# One sum-of-squares proof for a whole range of a parameter: the π electrons of ozone

Ozone (O₃, SMILES O=[O+][O-], with its heavy atoms numbered from the left). Bond lengths in Å: O1–O2, O2–O3 1.24. We keep 4 electrons in 3 localized RHF/cc-pVDZ orbitals, and freeze the other 20. Filled in the mean field: 1 = π(O1–O2), 2 = π(O2–O3). Empty: 3 = π*(O1–O2–O3). Only the repulsion integrals that round to at least 20 millihartree in size are kept, and the mean field of the others is included in h.

H = Σ h_pq E_pq + ½ Σ (pq|rs) (E_pq E_rs − δ_qr E_ps), where E_pq = a†_p↑ a_q↑ + a†_p↓ a_q↓. It is defined by these rounded integrals, in units of 10 millihartree, with h_pq = h_qp and (pq|rs) = (qp|rs) = (rs|pq). Any others are zero.
h11 = −193, h22 = −193, h33 = −169, h12 = −16, h13 = 8, h23 = 8
(11|11) = 60, (11|22) = 37, (11|33) = 50, (22|22) = 60, (22|33) = 50, (33|33) = 54
(12|12) = 5, (13|13) = 16, (23|23) = 16
(11|13) = 8, (11|23) = −11, (22|13) = −11, (22|23) = 8, (33|12) = 3, (33|13) = −4, (33|23) = −4
(12|13) = −6, (12|23) = −6

Bounds in tables are rounded outwards, and gaps and percentages come from the printed numbers. Means, estimates and other approximate numbers below are rounded one at a time, so a list of them can miss its exact total in the last digit, and one that shows as zero may just be small.

Write E12 for E_pq with p = 1 and q = 2, n1 = E11, T12 = E12 + E21 and d1 = n1 (n1 − 1)/2. Consider H + λW for 0 ≤ λ ≤ 1, with
W = −258 − 64 n1 − 64 n2 − n3 − 16 T12 − H
At λ = 1 this replaces H by its spin-averaged Fock operator, with a constant that keeps the mean-field energy fixed. Perturbation theory follows this path backwards, starting at λ = 1 and switching the correlation on. Let E(λ) be the lowest energy of 4 electrons in a singlet. Bounds on a grid of values give only the chords between them. The aim is a curved lower bound for every λ at once, by interpolating between sums of squares for the two ends.

## The matrices

Use these orthogonal configurations, where |2↑↓⟩ means a†_1↑ a†_1↓ a†_2↑ a†_3↓ acting on the vacuum, and so on:
φ1 = |220⟩
φ2 = |2↑↓⟩ − |2↓↑⟩
φ3 = |202⟩
φ4 = |↑2↓⟩ − |↓2↑⟩
φ5 = |↑↓2⟩ − |↓↑2⟩
φ6 = |022⟩
Their squared norms form the diagonal matrix G = (1, 2, 1, 2, 2, 1). Measure all energies from −514. The lower triangle of ⟨φi|H + 514|φj⟩, which we now call H, is
φ1: 0
φ2: 0, 90
φ3: 16, −24, 72
φ4: 0, 26, 12, 90
φ5: 0, −26, −20, −26, 108
φ6: 16, 12, 5, −24, −20, 72
and that of ⟨φi|W|φj⟩ is
φ1: 0
φ2: 0, 36
φ3: −16, 24, 54
φ4: 0, 6, −12, 36
φ5: 0, 26, −12, 26, 144
φ6: −16, −12, −5, 24, −12, 54

## Upper bounds

Any fixed vector x of coefficients has an energy that is linear in λ, and so gives an upper bound for every λ. Diagonalize numerically at the start, the middle and the end, and scale and round each ground state:
x = (50, −2, −11, −2, −4, −11) gives E(λ) ≤ (−19318 + 49474 λ)/2790 ≈ −6.92 + 17.73 λ
x = (50, 0, −4, 0, −1, −4) gives E(λ) ≤ (−10548 + 14320 λ)/2534 ≈ −4.16 + 5.65 λ
x = (1, 0, 0, 0, 0, 0) gives E(λ) ≤ 0

## The two ends, and the chord

A symmetric matrix is a sum of squares if Gaussian elimination meets only positive pivots, since each step completes one square. Take energies just under the computed ones at the ends, and lower them by small margins that are chosen later:
M = H + 6.97 G has pivots of about 7.0, 104, 37, 89, 96 and 0.81.
N = H + W + 0.03 G has pivots of about 0.030, 126, 126, 118, 244 and 122.
So (1 − λ) M + λ N is a sum of squares too, and E(λ) ≥ −6.97 + 6.94 λ. This says that E is concave. At λ = ½ the chord is about 2.17 below the upper bound, with both rounded outwards as in the table at the end, so there may be room to add κ λ(1 − λ), with κ up to about 8.68.

## Adding a curvature

Multiplying the linear terms by (1 − λ) + λ = 1 gives
(1 − λ) M + λ N − κ λ(1 − λ) G = (1 − λ)² M + λ² N + λ(1 − λ)(M + N − κG).
So it is enough that M + N − κG be positive. But M + N is twice the matrix at λ = ½, measured from the chord, so this allows only about half the room. Here and below, we find the largest κ that works by diagonalizing numerically, and round it down. With κ = 4.29 its pivots are about 2.7, 221, 104, 203, 333 and 1.2.

## Interpolating inside the squares

The other half is lost because (1 − λ)² M + λ² N doesn't vanish on the ground state at λ. Let A and B be the square roots (G^(−½) M G^(−½))^½ G^½ and (G^(−½) N G^(−½))^½ G^½, so that AᵀA = M and BᵀB = N. A nearly annihilates the first ground state and B the last, so if those states are similar, A and B map a state in between to nearly opposite vectors, and C = (1 − λ) A + λ B nearly annihilates it. For any A and B, the matrix above equals
CᵀC + (1 − λ)² (M − AᵀA) + λ² (N − BᵀB) + λ(1 − λ)(M + N − AᵀB − BᵀA − κG).
To leave room for rounding them to one decimal, use M − 0.03 G and N − 0.02 G under the square roots, and multiply A by 0.94 and B by 0.97. Those multiples of G are the margins. To find them and the two factors, we back off in small steps until M − AᵀA and N − BᵀB are positive. We keep the first choice that works, which need not give the best bound. The rows of A are then
(0.8, 0.2, 1.6, 0.2, 0.6, 1.6)
(0.2, 9.2, −1.1, 1.3, −1.2, 0.5)
(1.6, −1.6, 8, 0.7, −1.3, 0.1)
(0.2, 1.3, 0.5, 9.2, −1.2, −1.1)
(0.4, −1.2, −0.9, −1.2, 10.1, −0.9)
(1.6, 0.7, 0.1, −1.6, −1.3, 8)
and those of B are
(0.1, 0, 0, 0, 0, 0)
(0, 10.8, 0, 1.4, 0, 0)
(0, 0, 10.8, 0, −1.4, 0)
(0, 1.4, 0, 10.8, 0, 0)
(0, 0, −1, 0, 15.3, −1)
(0, 0, 0, 0, −1.4, 10.8)

M − AᵀA has pivots of about 0.97, 13, 4.5, 10, 11 and 0.15, and N − BᵀB of about 0.020, 7.5, 8.4, 7.0, 14 and 8.0. The lower triangle of M + N − AᵀB − BᵀA is
φ1: 6.84
φ2: −2.46, 27.64
φ3: −1.04, 3.26, 30.4
φ4: −2.46, 4.16, −0.62, 27.64
φ5: −1.7, 5.74, −2.75, 5.74, 57.66
φ6: −1.04, −0.62, 1.04, 3.26, −2.75, 30.4
Subtracting κG with κ = 6.17 leaves pivots of about 0.67, 6.3, 23, 1.4, 37 and 3.0. That is 71% of the room.

## Result

All the pivots' signs were checked in exact arithmetic, so for every λ from 0 to 1 it is proved that, measured from −514,
E(λ) ≥ −6.97 + 6.94 λ + 6.17 λ(1 − λ).
The table compares this with the best of the three upper bounds, and with diagonalizing in floating point, which isn't part of the proof.

| λ | chord | lower bound | upper bound | computed E |
| --- | --- | --- | --- | --- |
| 0 | −6.97 | −6.97 | −6.92 | −6.94 |
| 0.25 | −5.24 | −4.08 | −2.74 | −3.43 |
| 0.5 | −3.50 | −1.96 | −1.33 | −1.35 |
| 0.75 | −1.77 | −0.61 | 0.00 | −0.30 |
| 1 | −0.03 | −0.03 | 0.00 | 0.00 |

# The same method for the π electrons of ozone with its O2–O3 bond stretched to 1.40 Å

Ozone (O₃, SMILES O=[O+][O-], with its heavy atoms numbered from the left), with its O2–O3 bond stretched from 1.24 to 1.40 Å. Bond lengths in Å: O1–O2 1.24. We keep 4 electrons in 3 localized RHF/cc-pVDZ orbitals, and freeze the other 20. Filled in the mean field: 1 = π(O1–O2), 2 = p(O3). Empty: 3 = π*(O1–O2–O3). Only the repulsion integrals that round to at least 20 millihartree in size are kept, and the mean field of the others is included in h.

H = Σ h_pq E_pq + ½ Σ (pq|rs) (E_pq E_rs − δ_qr E_ps), where E_pq = a†_p↑ a_q↑ + a†_p↓ a_q↓. It is defined by these rounded integrals, in units of 10 millihartree, with h_pq = h_qp and (pq|rs) = (qp|rs) = (rs|pq). Any others are zero.
h11 = −195, h22 = −178, h33 = −165, h12 = −11, h13 = 9, h23 = 1
(11|11) = 59, (11|22) = 33, (11|33) = 55, (22|22) = 63, (22|33) = 40, (33|33) = 55
(12|12) = 4, (13|13) = 19, (23|23) = 12
(11|23) = −11, (22|12) = 2, (22|13) = −4, (22|23) = 14, (33|13) = −2, (33|23) = −7
(12|13) = −8, (13|23) = −2

Consider H + λW for 0 ≤ λ ≤ 1, with
W = −246 − 74 n1 − 53 n2 − 6 n3 − 9 T12 + T13 + T23 − H
At λ = 1 this replaces H by its spin-averaged Fock operator, with a constant that keeps the mean-field energy fixed. Perturbation theory follows this path backwards, starting at λ = 1 and switching the correlation on. Let E(λ) be the lowest energy of 4 electrons in a singlet.

## The matrices

Use these orthogonal configurations, where |2↑↓⟩ means a†_1↑ a†_1↓ a†_2↑ a†_3↓ acting on the vacuum, and so on:
φ1 = |220⟩
φ2 = |2↑↓⟩ − |2↓↑⟩
φ3 = |202⟩
φ4 = |↑2↓⟩ − |↓2↑⟩
φ5 = |↑↓2⟩ − |↓↑2⟩
φ6 = |022⟩
Their squared norms form the diagonal matrix G = (1, 2, 1, 2, 2, 1). Measure all energies from −500. The lower triangle of ⟨φi|H + 500|φj⟩, which we now call H, is
φ1: 0
φ2: 2, 62
φ3: 12, −40, 76
φ4: 2, 10, 0, 102
φ5: 4, −6, −18, −26, 96
φ6: 19, 16, 4, −2, −14, 68
and that of ⟨φi|W|φj⟩ is
φ1: 0
φ2: 0, 32
φ3: −12, 42, 18
φ4: 0, 8, 0, 34
φ5: −4, 4, 0, 24, 134
φ6: −19, −16, −4, 4, −4, 68

## Upper bounds

Diagonalize numerically at the start, the middle and the end, and scale and round each ground state:
x = (25, −2, −5, −1, −3, −6) gives E(λ) ≤ (−5470 + 13910 λ)/714 ≈ −7.66 + 19.48 λ
x = (50, −2, −4, −1, −2, −5) gives E(λ) ≤ (−12910 + 18098 λ)/2559 ≈ −5.04 + 7.07 λ
x = (50, −1, 0, −1, 0, 0) gives E(λ) ≤ (−216 + 82 λ)/2504 ≈ −0.09 + 0.03 λ

## The two ends, and the chord

Take energies just under the computed ones at the ends, and lower them by small margins that are chosen later:
M = H + 7.71 G has pivots of about 7.7, 77, 41, 116, 84 and 0.71.
N = H + W + 0.09 G has pivots of about 0.090, 50, 94, 78, 227 and 135.
So (1 − λ) M + λ N is a sum of squares too, and E(λ) ≥ −7.71 + 7.62 λ. At λ = ½ the chord is about 2.40 below the upper bound, with both rounded outwards as in the table at the end, so there may be room to add κ λ(1 − λ), with κ up to about 9.60.

## Adding a curvature

Multiplying the linear terms by (1 − λ) + λ = 1 gives
(1 − λ) M + λ N − κ λ(1 − λ) G = (1 − λ)² M + λ² N + λ(1 − λ)(M + N − κG).
So it is enough that M + N − κG be positive. With κ = 4.74 its pivots are about 3.1, 157, 108, 235, 291 and 0.19.

## Interpolating inside the squares

Let A and B be the square roots (G^(−½) M G^(−½))^½ G^½ and (G^(−½) N G^(−½))^½ G^½, so that AᵀA = M and BᵀB = N.
To leave room for rounding them to one decimal, use M − 0.03 G and N − 0.02 G under the square roots, and multiply A by 0.9 and B by 0.9. The rows of A are then
(0.9, 0.5, 1.2, 0.3, 0.9, 1.8)
(0.4, 7.4, −1.8, 0.4, −0.4, 0.7)
(1.2, −2.5, 7.9, 0, −1.1, 0.1)
(0.2, 0.4, 0, 9.7, −1.1, −0.2)
(0.6, −0.4, −0.8, −1.1, 9.3, −0.6)
(1.8, 0.9, 0.1, −0.2, −0.9, 7.6)
and those of B are
(0.1, 0.2, 0, 0.2, 0, 0)
(0.2, 8.7, 0.1, 0.8, −0.1, 0)
(0, 0.1, 8.7, 0, −0.8, 0)
(0.1, 0.8, 0, 10.5, −0.1, 0.1)
(0, −0.1, −0.6, −0.1, 13.6, −0.5)
(0, 0, 0, 0.1, −0.7, 10.5)

M − AᵀA has pivots of about 1.7, 15, 7.9, 21, 15 and 0.023, and N − BᵀB of about 0.030, 17, 18, 5.3, 44 and 25. The lower triangle of M + N − AᵀB − BᵀA is
φ1: 7.42
φ2: −1.45, 42.42
φ3: 2.12, −2.68, 39.74
φ4: 0.2, 6.24, 0.41, 48.96
φ5: −1.78, 2.07, −3.72, 0.54, 85.32
φ6: 0.08, −0.05, 1.25, 0.94, −4.18, 51.64
Subtracting κG with κ = 7.18 leaves pivots of about 0.24, 19, 8.5, 28, 13 and 43. That is 75% of the room.

## Result

All the pivots' signs were checked in exact arithmetic, so for every λ from 0 to 1 it is proved that, measured from −500,
E(λ) ≥ −7.71 + 7.62 λ + 7.18 λ(1 − λ).
The table compares this with the best of the three upper bounds, and with diagonalizing in floating point, which isn't part of the proof.

| λ | chord | lower bound | upper bound | computed E |
| --- | --- | --- | --- | --- |
| 0 | −7.71 | −7.71 | −7.66 | −7.67 |
| 0.25 | −5.81 | −4.46 | −3.27 | −3.81 |
| 0.5 | −3.90 | −2.11 | −1.50 | −1.53 |
| 0.75 | −2.00 | −0.65 | −0.06 | −0.39 |
| 1 | −0.09 | −0.09 | −0.05 | −0.06 |

# The same method for the π electrons of ozone with its O2–O3 bond stretched to 1.90 Å

Ozone (O₃, SMILES O=[O+][O-], with its heavy atoms numbered from the left), with its O2–O3 bond stretched from 1.24 to 1.90 Å. Bond lengths in Å: O1–O2 1.24. We keep 4 electrons in 3 localized RHF/cc-pVDZ orbitals, and freeze the other 20. Filled in the mean field: 1 = π(O1–O2), 2 = p(O3). Empty: 3 = π*(O1–O2). Only the repulsion integrals that round to at least 20 millihartree in size are kept, and the mean field of the others is included in h.

H = Σ h_pq E_pq + ½ Σ (pq|rs) (E_pq E_rs − δ_qr E_ps), where E_pq = a†_p↑ a_q↑ + a†_p↓ a_q↓. It is defined by these rounded integrals, in units of 10 millihartree, with h_pq = h_qp and (pq|rs) = (qp|rs) = (rs|pq). Any others are zero.
h11 = −172, h22 = −178, h33 = −144, h12 = −2, h13 = 7
(11|11) = 59, (11|22) = 23, (11|33) = 60, (22|22) = 79, (22|33) = 23, (33|33) = 63
(13|13) = 21
(11|23) = −2, (22|13) = −4, (22|23) = 5, (33|23) = −3

Consider H + λW for 0 ≤ λ ≤ 1, with
W = −230 − 67 n1 − 53 n2 + n3 − 2 T12 − T13 + T23 − H
At λ = 1 this replaces H by its spin-averaged Fock operator, with a constant that keeps the mean-field energy fixed. Perturbation theory follows this path backwards, starting at λ = 1 and switching the correlation on. Let E(λ) be the lowest energy of 4 electrons in a singlet.

## The matrices

Use these orthogonal configurations, where |2↑↓⟩ means a†_1↑ a†_1↓ a†_2↑ a†_3↓ acting on the vacuum, and so on:
φ1 = |220⟩
φ2 = |2↑↓⟩ − |2↓↑⟩
φ3 = |202⟩
φ4 = |↑2↓⟩ − |↓2↑⟩
φ5 = |↑↓2⟩ − |↓↑2⟩
φ6 = |022⟩
Their squared norms form the diagonal matrix G = (1, 2, 1, 2, 2, 1). Measure all energies from −470. The lower triangle of ⟨φi|H + 470|φj⟩, which we now call H, is
φ1: 0
φ2: 2, 62
φ3: 0, −14, 158
φ4: −2, 4, 0, 100
φ5: 0, −6, −4, 0, 126
φ6: 21, 0, 0, −2, −4, 60
and that of ⟨φi|W|φj⟩ is
φ1: 0
φ2: 0, 46
φ3: 0, 16, −50
φ4: 0, 0, 0, 36
φ5: 0, 8, 0, −2, 118
φ6: −21, 0, 0, 0, 0, 76

## Upper bounds

Diagonalize numerically at the start, the middle and the end, and scale and round each ground state:
x = (100, −3, 0, 1, −1, −32) gives E(λ) ≤ (−73964 + 212844 λ)/11046 ≈ −6.70 + 19.27 λ
x = (50, −1, 0, 1, 0, −5) gives E(λ) ≤ (−9226 + 12482 λ)/2529 ≈ −3.65 + 4.94 λ
x = (50, −1, 0, 1, 0, 0) gives E(λ) ≤ (−246 + 82 λ)/2504 ≈ −0.10 + 0.03 λ

## The two ends, and the chord

Take energies just under the computed ones at the ends, and lower them by small margins that are chosen later:
M = H + 6.73 G has pivots of about 6.7, 75, 162, 113, 139 and 0.33.
N = H + W + 0.09 G has pivots of about 0.090, 64, 108, 55, 244 and 136.
So (1 − λ) M + λ N is a sum of squares too, and E(λ) ≥ −6.73 + 6.64 λ. At λ = ½ the chord is about 2.23 below the upper bound, with both rounded outwards as in the table at the end, so there may be room to add κ λ(1 − λ), with κ up to about 8.92.

## Adding a curvature

Multiplying the linear terms by (1 − λ) + λ = 1 gives
(1 − λ) M + λ N − κ λ(1 − λ) G = (1 − λ)² M + λ² N + λ(1 − λ)(M + N − κG).
So it is enough that M + N − κG be positive. With κ = 4.44 its pivots are about 2.4, 168, 268, 233, 374 and 0.36.

## Interpolating inside the squares

Let A and B be the square roots (G^(−½) M G^(−½))^½ G^½ and (G^(−½) N G^(−½))^½ G^½, so that AᵀA = M and BᵀB = N.
To leave room for rounding them to one decimal, use M − 0.03 G and N − 0.02 G under the square roots, and multiply A by 0.9 and B by 0.97. The rows of A are then
(0.7, 0.3, 0, −0.2, 0.1, 2.2)
(0.2, 7.8, −0.5, 0.2, −0.3, 0)
(0, −0.7, 11.5, 0, −0.2, 0)
(−0.1, 0.2, 0, 9.6, 0, −0.1)
(0, −0.3, −0.1, 0, 10.6, −0.2)
(2.2, −0.1, 0, −0.1, −0.2, 7)
and those of B are
(0, 0.3, 0, −0.2, 0, 0)
(0.2, 10.1, 0.1, 0.2, 0.1, 0)
(0, 0.1, 10.1, 0, −0.2, 0)
(−0.2, 0.2, 0, 11.3, −0.1, −0.1)
(0, 0.1, −0.1, −0.1, 15.2, −0.1)
(0, 0, 0, −0.1, −0.2, 11.3)

M − AᵀA has pivots of about 1.4, 14, 32, 21, 27 and 0.10, and N − BᵀB of about 0.010, 6.0, 6.0, 3.5, 12 and 8.2. The lower triangle of M + N − AᵀB − BᵀA is
φ1: 6.7
φ2: 0.27, 26.02
φ3: 0.08, −1.83, 40.6
φ4: −0.67, 0.32, 0.07, 32.5
φ5: 0.47, 1.6, −1.02, 0.04, 61.3
φ6: −3.89, 0.5, −0.03, 0.34, −0.25, 44.56
Subtracting κG with κ = 6.27 leaves pivots of about 0.43, 13, 34, 19, 48 and 0.24. That is 70% of the room.

## Result

All the pivots' signs were checked in exact arithmetic, so for every λ from 0 to 1 it is proved that, measured from −470,
E(λ) ≥ −6.73 + 6.64 λ + 6.27 λ(1 − λ).
The table compares this with the best of the three upper bounds, and with diagonalizing in floating point, which isn't part of the proof.

| λ | chord | lower bound | upper bound | computed E |
| --- | --- | --- | --- | --- |
| 0 | −6.73 | −6.73 | −6.69 | −6.70 |
| 0.25 | −5.07 | −3.90 | −2.41 | −3.10 |
| 0.5 | −3.41 | −1.85 | −1.18 | −1.19 |
| 0.75 | −1.75 | −0.58 | −0.07 | −0.31 |
| 1 | −0.09 | −0.09 | −0.06 | −0.07 |

# The same method for one C–H σ bond and one lone pair of methanediol with its C–H6 bond stretched to 1.25 Å

Methanediol (CH₄O₂, SMILES OCO, with its heavy atoms numbered from the left), with its C–H6 bond stretched from 1.10 to 1.25 Å. We keep 4 electrons in 3 localized RHF/def2-SVP orbitals, and freeze the other 22. Filled in the mean field: 1 = p(O3), 2 = σ(C–H6). Empty: 3 = σ*(C–H6). Only the repulsion integrals that round to at least 20 millihartree in size are kept, and the mean field of the others is included in h.

H = Σ h_pq E_pq + ½ Σ (pq|rs) (E_pq E_rs − δ_qr E_ps), where E_pq = a†_p↑ a_q↑ + a†_p↓ a_q↓. It is defined by these rounded integrals, in units of 10 millihartree, with h_pq = h_qp and (pq|rs) = (qp|rs) = (rs|pq). Any others are zero.
h11 = −183, h22 = −184, h33 = −116, h12 = 5, h23 = −9
(11|11) = 75, (11|22) = 28, (11|33) = 29, (22|22) = 66, (22|33) = 60, (33|33) = 60
(23|23) = 16
(11|13) = 5, (11|23) = 5, (22|13) = −2, (33|13) = −2

Consider H + λW for 0 ≤ λ ≤ 1, with
W = −253 − 52 n1 − 62 n2 + 46 n3 + 5 T12 + T13 + T23 − H
At λ = 1 this replaces H by its spin-averaged Fock operator, with a constant that keeps the mean-field energy fixed. Perturbation theory follows this path backwards, starting at λ = 1 and switching the correlation on. Let E(λ) be the lowest energy of 4 electrons in a singlet.

## The matrices

Use these orthogonal configurations, where |2↑↓⟩ means a†_1↑ a†_1↓ a†_2↑ a†_3↓ acting on the vacuum, and so on:
φ1 = |220⟩
φ2 = |2↑↓⟩ − |2↓↑⟩
φ3 = |202⟩
φ4 = |↑2↓⟩ − |↓2↑⟩
φ5 = |↑↓2⟩ − |↓↑2⟩
φ6 = |022⟩
Their squared norms form the diagonal matrix G = (1, 2, 1, 2, 2, 1). Measure all energies from −481. The lower triangle of ⟨φi|H + 481|φj⟩, which we now call H, is
φ1: 0
φ2: 2, 160
φ3: 16, 2, 134
φ4: 2, −10, 0, 138
φ5: 0, −2, 10, 8, 264
φ6: 0, 0, 0, −12, 10, 215
The nonzero elements of ⟨φi|W|φj⟩, with i ≥ j, are
W22 = 56, W31 = −16, W33 = 82, W44 = 58, W54 = −10, W55 = 148, W64 = 14, W66 = −19

## Upper bounds

Diagonalize numerically at the start, the middle and the end, and scale and round each ground state:
x = (100, −1, −12, −2, 0, 0) gives E(λ) ≤ (−19584 + 50496 λ)/10154 ≈ −1.93 + 4.97 λ
x = (100, −1, −5, −1, 0, 0) gives E(λ) ≤ (−13152 + 18164 λ)/10029 ≈ −1.31 + 1.81 λ
x = (100, −1, 0, −1, 0, 0) gives E(λ) ≤ (−522 + 114 λ)/10004 ≈ −0.05 + 0.01 λ

## The two ends, and the chord

Take energies just under the computed ones at the ends, and lower them by small margins that are chosen later:
M = H + 1.97 G has pivots of about 2.0, 162, 4.8, 76, 223 and 214.
N = H + W + 0.07 G has pivots of about 0.070, 159, 216, 111, 412 and 196.
So (1 − λ) M + λ N is a sum of squares too, and E(λ) ≥ −1.97 + 1.9 λ. At λ = ½ the chord is about 0.62 below the upper bound, with both rounded outwards as in the table at the end, so there may be room to add κ λ(1 − λ), with κ up to about 2.48.

## Adding a curvature

Multiplying the linear terms by (1 − λ) + λ = 1 gives
(1 − λ) M + λ N − κ λ(1 − λ) G = (1 − λ)² M + λ² N + λ(1 − λ)(M + N − κG).
So it is enough that M + N − κG be positive. With κ = 1.21 its pivots are about 0.83, 358, 27, 48, 577 and 408.

## Interpolating inside the squares

Let A and B be the square roots (G^(−½) M G^(−½))^½ G^½ and (G^(−½) N G^(−½))^½ G^½, so that AᵀA = M and BᵀB = N.
To leave room for rounding them to one decimal, use M − 0.03 G and N − 0.02 G under the square roots, and multiply A by 0.9 and B by 0.9. The rows of A are then
(0.2, 0.2, 1.2, 0.2, 0, 0)
(0.1, 11.5, 0.1, −0.4, −0.1, 0)
(1.2, 0.1, 10.4, 0, 0.4, 0)
(0.2, −0.4, 0, 10.7, 0.3, −0.3)
(0, −0.1, 0.3, 0.3, 14.7, 0.2)
(0, 0, 0, −0.5, 0.3, 13.2)
and those of B are
(0.1, 0.2, 0, 0.2, 0, 0)
(0.1, 13.2, 0.1, −0.3, −0.1, 0)
(0, 0.1, 13.2, 0, 0.3, 0)
(0.1, −0.3, 0, 12.6, −0.1, 0.1)
(0, −0.1, 0.2, −0.1, 18.3, 0.2)
(0, 0, 0, 0.1, 0.3, 12.6)

M − AᵀA has pivots of about 0.44, 30, 0.72, 26, 5.1 and 32, and N − BᵀB of about 0.040, 30, 42, 15, 77 and 37. The lower triangle of M + N − AᵀB − BᵀA is
φ1: 1.94
φ2: 1.45, 76.12
φ3: 0.02, −1.02, 77.34
φ4: 0.42, −3.08, −0.2, 68.28
φ5: −0.35, 1.75, 3.19, −0.68, 141.68
φ6: 0.01, −0.01, −0.1, −2.35, 5.6, 80.38
Subtracting κG with κ = 1.9 leaves pivots of about 0.040, 20, 75, 43, 118 and 78. That is 77% of the room.

## Result

All the pivots' signs were checked in exact arithmetic, so for every λ from 0 to 1 it is proved that, measured from −481,
E(λ) ≥ −1.97 + 1.9 λ + 1.9 λ(1 − λ).
The table compares this with the best of the three upper bounds, and with diagonalizing in floating point, which isn't part of the proof.

| λ | chord | lower bound | upper bound | computed E |
| --- | --- | --- | --- | --- |
| 0 | −1.97 | −1.97 | −1.92 | −1.94 |
| 0.25 | −1.50 | −1.14 | −0.85 | −0.98 |
| 0.5 | −1.02 | −0.55 | −0.40 | −0.41 |
| 0.75 | −0.55 | −0.19 | −0.04 | −0.13 |
| 1 | −0.07 | −0.07 | −0.04 | −0.04 |

# The same method for one C–H σ bond and one lone pair of methanediol with its C–H6 bond stretched to 2.40 Å

Methanediol (CH₄O₂, SMILES OCO, with its heavy atoms numbered from the left), with its C–H6 bond stretched from 1.10 to 2.40 Å. We keep 4 electrons in 3 localized RHF/def2-SVP orbitals, and freeze the other 22. Filled in the mean field: 1 = p(O3), 2 = σ(C–H6). Empty: 3 = σ*(C–H6). Only the repulsion integrals that round to at least 20 millihartree in size are kept, and the mean field of the others is included in h.

H = Σ h_pq E_pq + ½ Σ (pq|rs) (E_pq E_rs − δ_qr E_ps), where E_pq = a†_p↑ a_q↑ + a†_p↓ a_q↓. It is defined by these rounded integrals, in units of 10 millihartree, with h_pq = h_qp and (pq|rs) = (qp|rs) = (rs|pq). Any others are zero.
h11 = −176, h22 = −124, h33 = −117, h12 = 5, h13 = −5, h23 = −12
(11|11) = 73, (11|22) = 23, (11|33) = 30, (22|22) = 42, (22|33) = 42, (33|33) = 46
(13|13) = 2, (23|23) = 16
(11|13) = 8, (11|23) = 7, (22|13) = −3, (22|23) = −2, (33|13) = −3, (33|23) = 4
(12|23) = −2

Consider H + λW for 0 ≤ λ ≤ 1, with
W = −207 − 57 n1 − 36 n2 + 9 n3 + 5 T12 − T13 − H
At λ = 1 this replaces H by its spin-averaged Fock operator, with a constant that keeps the mean-field energy fixed. Perturbation theory follows this path backwards, starting at λ = 1 and switching the correlation on. Let E(λ) be the lowest energy of 4 electrons in a singlet.

## The matrices

Use these orthogonal configurations, where |2↑↓⟩ means a†_1↑ a†_1↓ a†_2↑ a†_3↓ acting on the vacuum, and so on:
φ1 = |220⟩
φ2 = |2↑↓⟩ − |2↓↑⟩
φ3 = |202⟩
φ4 = |↑2↓⟩ − |↓2↑⟩
φ5 = |↑↓2⟩ − |↓↑2⟩
φ6 = |022⟩
Their squared norms form the diagonal matrix G = (1, 2, 1, 2, 2, 1). Measure all energies from −393. The lower triangle of ⟨φi|H + 393|φj⟩, which we now call H, is
φ1: 0
φ2: 0, 70
φ3: 16, 12, 42
φ4: −2, −10, 4, 80
φ5: 0, −2, 10, 6, 108
φ6: 2, 0, 0, −24, 10, 135
and that of ⟨φi|W|φj⟩ is
φ1: 0
φ2: 0, 20
φ3: −16, −12, 48
φ4: 0, 0, −4, 52
φ5: 0, 4, 0, −6, 114
φ6: −2, 0, 0, 22, 0, −3

## Upper bounds

Diagonalize numerically at the start, the middle and the end, and scale and round each ground state:
x = (100, 6, −36, 4, 3, −1) gives E(λ) ≤ (−66633 + 186543 λ)/11419 ≈ −5.84 + 16.34 λ
x = (50, 1, −6, 1, 0, 0) gives E(λ) ≤ (−8350 + 11592 λ)/2540 ≈ −3.29 + 4.56 λ
x = (50, 0, 0, 1, 0, 0) gives E(λ) ≤ (−120 + 52 λ)/2502 ≈ −0.05 + 0.02 λ

## The two ends, and the chord

Take energies just under the computed ones at the ends, and lower them by small margins that are chosen later:
M = H + 5.87 G has pivots of about 5.9, 82, 2.5, 42, 41 and 102.
N = H + W + 0.06 G has pivots of about 0.060, 90, 90, 64, 221 and 132.
So (1 − λ) M + λ N is a sum of squares too, and E(λ) ≥ −5.87 + 5.81 λ. At λ = ½ the chord is about 1.97 below the upper bound, with both rounded outwards as in the table at the end, so there may be room to add κ λ(1 − λ), with κ up to about 7.88.

## Adding a curvature

Multiplying the linear terms by (1 − λ) + λ = 1 gives
(1 − λ) M + λ N − κ λ(1 − λ) G = (1 − λ)² M + λ² N + λ(1 − λ)(M + N − κG).
So it is enough that M + N − κG be positive. With κ = 3.88 its pivots are about 2.1, 164, 8.3, 44, 130 and 23.

## Interpolating inside the squares

Let A and B be the square roots (G^(−½) M G^(−½))^½ G^½ and (G^(−½) N G^(−½))^½ G^½, so that AᵀA = M and BᵀB = N.
To leave room for rounding them to one decimal, use M − 0.03 G and N − 0.02 G under the square roots, and multiply A by 0.94 and B by 0.97. The rows of A are then
(0.8, −0.3, 2.1, −0.3, −0.2, 0.1)
(−0.2, 8.4, 0.7, −0.5, −0.1, 0)
(2.1, 0.9, 6.1, 0.4, 0.7, 0)
(−0.2, −0.5, 0.3, 8.9, 0.3, −0.9)
(−0.1, −0.1, 0.5, 0.3, 10.2, 0.4)
(0.1, 0, 0, −1.2, 0.5, 11.1)
and those of B are
(0.1, 0, 0, −0.2, 0, 0)
(0, 9.2, 0, −0.5, 0.1, 0)
(0, 0, 9.2, 0, 0.5, 0)
(−0.2, −0.5, 0, 11.1, 0, −0.1)
(0, 0.1, 0.3, 0, 14.4, 0.3)
(0, 0, 0, −0.1, 0.4, 11.1)

M − AᵀA has pivots of about 0.72, 10, 0.84, 5.0, 6.9 and 6.1, and N − BᵀB of about 0.010, 4.2, 5.3, 1.3, 14 and 8.0. The lower triangle of M + N − AᵀB − BᵀA is
φ1: 5.69
φ2: 1.68, 16.82
φ3: −3.44, −2.59, 25.39
φ4: 0.1, −1.29, −2.33, 25.42
φ5: 0.45, 0.2, 0.18, −1.36, 47.02
φ6: 0.71, −0.51, −0.24, −0.76, 1.22, 26.09
Subtracting κG with κ = 4.85 leaves pivots of about 0.84, 3.8, 1.6, 15, 32 and 2.1. That is 62% of the room.

## Result

All the pivots' signs were checked in exact arithmetic, so for every λ from 0 to 1 it is proved that, measured from −393,
E(λ) ≥ −5.87 + 5.81 λ + 4.85 λ(1 − λ).
The table compares this with the best of the three upper bounds, and with diagonalizing in floating point, which isn't part of the proof.

| λ | chord | lower bound | upper bound | computed E |
| --- | --- | --- | --- | --- |
| 0 | −5.87 | −5.87 | −5.83 | −5.84 |
| 0.25 | −4.42 | −3.51 | −2.14 | −2.71 |
| 0.5 | −2.97 | −1.76 | −1.00 | −1.02 |
| 0.75 | −1.52 | −0.61 | −0.03 | −0.24 |
| 1 | −0.06 | −0.06 | −0.02 | −0.03 |